Quantum bond vibrations in an acyclic C₁₂H₁₄ skeleton

In a Su–Schrieffer–Heeger model without Coulomb terms, 12 π electrons in all, each of spin ½, move on 12 carbon atoms, bonded along 1–2–3–4–5–6–7–8–9–10, 3–12, 8–11. The one-electron matrix h has −t on each of the 11 bonds, and each t is the coordinate of its own untruncated oscillator, with the potential (t − 1)²/κ and the quantum ω. In units of an unstrained bond's hopping, κ = 0.4 and ω = 0.1. Enclose the ground energy E, counted from the free oscillators' zero-point energy.

Bounds are rounded outwards (lower ones down, upper ones up), and both terms of a bond's energy are rounded so as to lower it. The tables' gaps come from the printed numbers.

At t = 1, det(x + h) = (x⁶ − x⁵ − 5x⁴ + 4x³ + 5x² − 2x − 1)(x⁶ + x⁵ − 5x⁴ − 4x³ + 5x² + 2x − 1). The occupied Hückel levels are −2.047, −1.899, −1.387, −0.863, −0.656, −0.328, which before rounding give −14.358. A Lewis structure that doubles 1–2, 3–12, 4–5, 6–7, 8–11, 9–10, at t = 1.4, gives E ≤ −6·2.4 = −14.4.

At any geometry the electrons' energy is at least −tr|X|, with X = h − μ, and tr|X| ≤ tr(A + XA⁻¹X)/2 for every matrix A > 0. That is quadratic in the t's, so H lies above a set of softened harmonic oscillators. For μ = 0 and a diagonal A, each atom adds −A/2. A bond gains −ct², with c the mean of 1/A on its two atoms, and its ground energy is −c/(1 − κc) + (ω/2)(√(1 − κc) − 1).
A = 1.8, as in McClelland's bound, gives E ≥ −12·0.9 − 11(0.7143 + 0.006) = −18.7233. Better, take A = 1.3 on the four atoms with one bond, 1.8 on the six atoms with two bonds and 2.2 on the two atoms with three bonds:
two bonds of type 1–2: c = 155/234, 1 − κc = 86/117, energy −0.9012 − 0.0072
two bonds of type 1–3: c = 175/286, 1 − κc = 108/143, energy −0.8102 − 0.0066
three bonds of type 2–2: c = 5/9, 1 − κc = 7/9, energy −0.7143 − 0.006
four bonds of type 2–3: c = 50/99, 1 − κc = 79/99, energy −0.633 − 0.0054
So E ≥ −(4·1.3 + 6·1.8 + 2·2.2)/2 − 2·0.9084 − 2·0.8168 − 3·0.7203 − 4·0.6384 = −18.3649.

From above, relaxing the bonds to t = 1 + κp, with p the bond order, moves the levels to −2.53, −2.34, −1.77, −1.19, −0.93, −0.51, at an elastic cost of 2.110. From the unrounded levels, that determinant gives E ≤ −16.435, and mixing in states with one phonon and one electron–hole pair gives E ≤ −16.454 (20 ms). The unrounded levels' HOMO–LUMO gap goes from 0.656 to 1.023. The tables give upper minus lower bound relative to the upper bound's gain over Hückel, here 2.096. The choice A = |X|, with μ at the Fermi level, makes the inequality exact at one geometry. At the relaxed one its diagonal is 1.28, 1.69, 2.00, 1.56, 1.63, 1.63, 1.56, 2.00, 1.69, 1.28, 1.12, 1.12. The first two rows are worked above, and each later bound is a separate certificate with a full matrix A.
A | E ≥ | gap
a number | −18.7233 | 108%
by number of bonds | −18.3649 | 91%
|X| with every t ≈ 1.26 | −16.664 | 10%
|X| at the relaxed geometry | −16.536 | 3.9%
optimized (8 ms) | −16.536 | 3.9%

At the relaxed geometry the comparison potential touches the true one and is convex, so for classical nuclei that geometry is the global minimum (to 10⁻⁶ in energy). The optimized A leaves frequencies of 0.73, 0.74, 0.75, 0.80, 0.81, 0.81, 0.85, 0.86, 0.88, 0.90, 0.90 times ω. Against the determinant it loses 0.101, 0.82% of that in the potential's minimum and 99.18% in zero-point energy, while the phonon admixture gains 0.019. Uncertified:
bonds | Hückel p | relaxed t | mean t in the lower bound
1–2, 9–10 | 0.91 | 1.37 | 1.37
2–3, 8–9 | 0.40 | 1.14 | 1.14
3–4, 7–8 | 0.45 | 1.16 | 1.16
3–12, 8–11 | 0.79 | 1.34 | 1.33
4–5, 6–7 | 0.77 | 1.33 | 1.32
5–6 | 0.52 | 1.19 | 1.19

one change | range of relaxed t | E ≥, relaxed A | E ≥, optimized A | E ≤ | gap
ω = 0.03 | as above | −16.466 | −16.466 | −16.441 | 1.2%
ω = 0.3 | as above | −16.737 | −16.729 | −16.488 | 11%
ω = 0.5 | as above | −16.937 | −16.918 | −16.517 | 19%
ω = 1 | as above | −17.437 | −17.368 | −16.575 | 36%
κ = 0.1 | 1.04 to 1.09 | −14.901 | −14.901 | −14.876 | 4.8%
κ = 0.2 | 1.08 to 1.18 | −15.445 | −15.444 | −15.399 | 4.3%
κ = 0.3 | 1.11 to 1.28 | −15.990 | −15.989 | −15.925 | 4.1%
κ = 1.2 | 1.35 to 2.15 | −20.975 | −20.974 | −20.801 | 2.7%
κ = 1.5 | 1.40 to 2.44 | −22.670 | −22.668 | −22.474 | 2.4%